Proving the ground-state spin of a seven-site cluster with 12 bonds as a site energy varies

The seven sites have one orbital each, and the 12 bonds are 1–2–3–4–5, 6–7, 1–3, 1–4, 1–5, 2–4, 2–5, 2–6 and 3–5. The Hamiltonian is H = −t Σ hᵢⱼ + U Σ nᵢ↑nᵢ↓, where hᵢⱼ = Σσ (c†ᵢσ cⱼσ + h.c.) hops along a bond. Here t = 1 and U = 4, so energies are in units of t.

Let H(λ) be this Hamiltonian with the energy of site 7 raised by λ. E(S) is the finite model's lowest energy with seven electrons and total spin S. Which spin is lowest at each point of 1.5 ≤ λ ≤ 4?

Lower bounds are rounded down, intervals where the spin is proved are rounded inwards, and those that contain a crossing outwards. Percentages come from the printed intervals.

Values on a grid prove nothing in between, but each E is a minimum of functions linear in λ, and so is concave. It therefore lies above the chord through any two lower bounds, between their points, and below the straight line ⟨H(λ)⟩ of any one trial state, whose slope is that state's occupation of the shifted sites. The lower bounds below come from verified Cholesky factorizations (the numbers of multiplets are 784 for S = 1/2 and 392 for S = 3/2; 1.3 s in all), and the lines from the lowest state at each point, rounded upwards.

λ | E(1/2) ≥ | line above E(1/2) | E(3/2) ≥ | line above E(3/2) | other spins ≥
1.5 | −2.5728 | −3.9538 + 0.9208λ | −2.2775 | −3.6715 + 0.9294λ | −1.4164
2.6 | −1.6472 | −3.4637 + 0.6988λ | −1.5655 | −2.7504 + 0.4558λ | −0.5955
2.92 | −1.4366 | −3.233 + 0.6153λ | −1.4353 | −2.4867 + 0.3602λ | −0.4837
3 | −1.3882 | −3.1652 + 0.5924λ | −1.4073 | −2.4221 + 0.3383λ | −0.4634
4 | −0.9455 | −2.153 + 0.302λ | −1.1741 | −1.7918 + 0.1545λ | −0.3239

The lines above E(1/2) from λ = 1.5 and 2.6 meet at λ ≈ 2.20766, at a height of −1.9210. The nearest rival chord, under E(3/2), is at −1.8195 there and clears both ends too, so S = 1/2 on that whole interval. Between λ = 2.92 and 3, the chord under E(3/2) minus the line −3.233 + 0.6153λ above E(1/2) goes from 0.001024 to −0.0202, which gives S = 1/2 from 2.92 up to 2.9238. Between λ = 3 and 2.92, the chord under E(1/2) minus the line −2.4221 + 0.3383λ above E(3/2) goes from 0.0190 to −0.002336, which gives S = 3/2 from 3 down to 2.929. The points were chosen one at a time, each near the middle of a long stretch that was still open. Using every interval's chords and the lines from its two ends, they decide this much:

point added | proved | share of the range left open
1.5 and 4 | S = 1/2 on (1.5, 2.11); S = 3/2 on (3.55, 4) | 58%
3 | S = 1/2 on (1.5, 2.36); S = 3/2 on (2.96, 4) | 24%
2.6 | S = 1/2 on (1.5, 2.9); S = 3/2 on (2.94, 4) | 1.6%
2.92 | S = 1/2 on (1.5, 2.9238); S = 3/2 on (2.9269, 4) | 0.12%

The doublet and the quartet cross somewhere in 2.9238 ≤ λ ≤ 2.9269. At λ = 2.92 their lines' slopes are 0.6153 and 0.3602, so raising λ favours the quartet.